An infinite chain with unequal bonds of BaS, with a cell of 12.4 bohr and model ions

The chain runs along x with period a = 12.4 bohr, and each cell holds Ba at (0, 0, 0) and S at (0.4, 0, 0), given as (x/a, y, z) with y and z in bohr. The atoms are clamped model ions, with Z = 2, r_c = 2.25 for Ba, and Z = 6, r_c = 0.8 for S. They repel as point charges, and attract an electron by −Z[erf(2r/r_c + 2) + erf(2r/r_c − 2)]/2r. Electrons, N = 8 per cell, move in all of three-dimensional space with kinetic energy p²/2 and repulsion 1/r (atomic units). Bound the ground-state energy per cell, e, in the limit of long periodic supercells. Then do the same for a second geometry (zigzag chain), with N = 8. That chain runs along x with period a = 9.3 bohr, and each cell holds Ba at (0, 1.4, 0) and S at (1/2, −1.4, 0), given as (x/a, y, z) with y and z in bohr.

Bounds are rounded outwards (lower ones down, upper ones up). Gaps, percentages and bounds on energy differences come from the printed numbers.

From below. Replace the repulsion by erf(r/s)/r with s = 2.2, which is smaller and has a positive Fourier transform. Its energy then lies above its tangent at any reference charge (Onsager). Neutralize each ion by Gaussian clouds ∝ exp(−r²/w²), with the charges Ba 2 (w = 3.9); S 3.7 (w = 1.1) + 2.3 (w = 1.2). The electrons become independent, and a cloud of charge q adds q erf(r/√(w² + s²))/r to its ion's potential, which makes it short-ranged:

r | 0.7 | 1 | 3 | 4 | 6
Ba | 0.43 | 0.38 | −0.11 | −0.096 | −0.019
S | −0.44 | −2.0 | −0.17 | −0.034 | −0.00062

The constants per cell are −N/(s√π) = −2.052 for the electrons' self-energy, −7.829 for the clouds', and 0.350 from the leftover repulsions Σqq′ erfc(d/√(w² + w′² + s²))/d between sites at distance d. They come from these pairs, at unrounded d:

pair | d | number per cell | energy
Ba–S | 4.960 | 1 | 0.312
Ba–S | 7.440 | 1 | 0.037
Ba–Ba | 12.40 | 1 | 0.001
others | – | – | ≈ 0

Neumann walls can only lower the levels, so cut space at a centred tube of cross-section 10 × 10. Outside it the potential exceeds −0.051, so nothing there lies below the Fermi level, −0.295. Each screened ion's potential is negative from the walls on, so adding its mirror images lowers the potential inside and makes it periodic. Those bands are certified with 4646 cosine and plane waves, where a Schur complement for the others costs 0.0040, and on 14 k-points, where concavity in k costs 0.0013. With both allowances they sum to at least −3.443, and the occupied ones, with all but the farthest waves' part of that complement, are:

band | parity | near k = 0 | sampled range | electrons | energy
1 | even in y, even in z | −0.824 | about −0.824 | 2 | −1.648
2 | even in y, even in z | −0.306 | −0.307 to −0.306 | 2 | −0.613
3 | odd in y, even in z | −0.295 | about −0.295 | 2 | −0.590
4 | even in y, odd in z | −0.295 | about −0.295 | 2 | −0.590
The energies total −3.441. Concavity, the farthest waves and rounding take off another 0.002.

From above. Take Bloch orbitals that vanish on the walls (3959 waves, periodic parts frozen around each of 5 k-points). Confining the electric field to the tube can only raise its energy (Thomson), which bounds the electrostatics by an Ewald sum over mirror images, whose cores only repel. The freezing damps exchange at separation r by no more than a factor 1 − (r/34)², and what lies beyond is negative and dropped.

trial state | kinetic | ions and Hartree ≤ | exchange ≤ | e ≤ | time
unpolarized | 3.680 | −11.439 | −2.283 | −10.04 | 4 s

The lower bound depends on the clouds as follows, each with its own s. The sums list the three constants in the order above, and gaps are relative to the trial state's exchange energy.

clouds | s | constants + bands | e ≥ | gap to −10.04, over 2.283 | time
points (w = 0) | 2.3 | −1.962 − 9.812 + 0.006 − 2.068 | −13.84 | 166% | 9 s
Ba 2 (w = 3.9); S 6 (w = 1.2) | 2.2 | −2.052 − 7.690 + 0.354 − 3.585 | −12.98 | 129% | 9 s
Ba 2 (w = 3.9); S 3.7 (w = 1.1) + 2.3 (w = 1.2) | 2.2 | −2.052 − 7.829 + 0.350 − 3.443 | −12.98 | 129% | 10 s

At fixed clouds, s trades two losses, measured here in the best trial state: the dropped repulsion erfc(r/s)/r, mirror images included, and the energy of the density's fluctuations about its mean.

s | dropped repulsion | fluctuations | constants + bands | e ≥
0.99 | 0.398 | 2.58 | −4.559 − 11.150 + 0.246 − 0.327 | −15.79
1.5 | 0.891 | 1.28 | −3.009 − 9.625 + 0.280 − 0.878 | −13.24
2.2 | 1.74 | 0.618 | −2.052 − 7.829 + 0.350 − 3.443 | −12.98
2.8 | 2.50 | 0.375 | −1.612 − 6.653 + 0.430 − 6.090 | −13.93
3.3 | 3.11 | 0.263 | −1.368 − 5.882 + 0.510 − 8.001 | −14.75

The walls can also be moved in. The spreads are the electrons' uncertified rms y and z.

tube | potential outside ≥ | e ≥ (Neumann) | spread | e ≤ (Dirichlet) | spread
6 × 6 | – | no certificate | – | −8.93 | 1.11, 1.11
8 × 8 | −0.14 | −13.07 | 1.24, 1.24 | −9.82 | 1.30, 1.30
10 × 10 | −0.051 | −12.98 | 1.20, 1.20 | −10.04 | 1.42, 1.42

So −12.98 ≤ e ≤ −10.04, a gap of 0.368 per electron. Per cell it is 129% of the trial exchange energy and 29% of the upper bound's size. At s = 2.2 the two losses make up 59.2% and 21.0% of the gap, and the band sum's allowances 0.2%, which leaves 19.6% for the rest.

The second chain. With s = 2.2 and the clouds Ba 2 (w = 3.8); S 6 (w = 1.2), the pair terms include 0.406 from 2 Ba–S at 5.428 and 0.010 from 1 Ba–Ba at 9.300. In a tube of 13 × 10, the floor outside is −0.050 and the bands fill to −0.320:

band | parity | near k = 0 | sampled range | electrons | energy
1 | even in z | −0.856 | about −0.856 | 2 | −1.712
2 | even in z | −0.334 | −0.340 to −0.334 | 2 | −0.675
3 | even in z | −0.325 | about −0.325 | 2 | −0.650
4 | odd in z | −0.321 | −0.321 to −0.320 | 2 | −0.641
The energies total −3.678. Concavity, the farthest waves and rounding take off another 0.002.

trial state | kinetic | ions and Hartree ≤ | exchange ≤ | e ≤ | time
unpolarized | 3.640 | −11.468 | −2.257 | −10.08 | 4 s

clouds | s | constants + bands | e ≥ | gap to −10.08, over 2.257 | time
points (w = 0) | 2.3 | −1.962 − 9.812 + 0.004 − 2.070 | −13.84 | 167% | 10 s
Ba 2 (w = 3.8); S 6 (w = 1.2) | 2.2 | −2.052 − 7.699 + 0.416 − 3.680 | −13.02 | 130% | 10 s

s | dropped repulsion | fluctuations | constants + bands | e ≥
0.99 | 0.392 | 2.61 | −4.559 − 10.751 + 0.279 − 0.355 | −15.39
1.5 | 0.876 | 1.30 | −3.009 − 9.372 + 0.324 − 0.944 | −13.01
2.2 | 1.71 | 0.631 | −2.052 − 7.699 + 0.416 − 3.680 | −13.02
2.8 | 2.46 | 0.385 | −1.612 − 6.576 + 0.522 − 6.313 | −13.98
3.3 | 3.06 | 0.271 | −1.368 − 5.831 + 0.627 − 8.225 | −14.80

tube | potential outside ≥ | e ≥ (Neumann) | spread | e ≤ (Dirichlet) | spread
9 × 6 | – | no certificate | – | −9.42 | 1.75, 1.12
11 × 8 | −0.14 | −13.07 | 1.80, 1.21 | −9.95 | 1.87, 1.30
13 × 10 | −0.050 | −13.02 | 1.78, 1.18 | −10.08 | 1.94, 1.42

So −13.01 ≤ e ≤ −10.08, a gap of 0.366 per electron. Per formula unit, the second energy minus the first lies between −2.97 and 2.90, though the upper bounds alone differ by −0.04.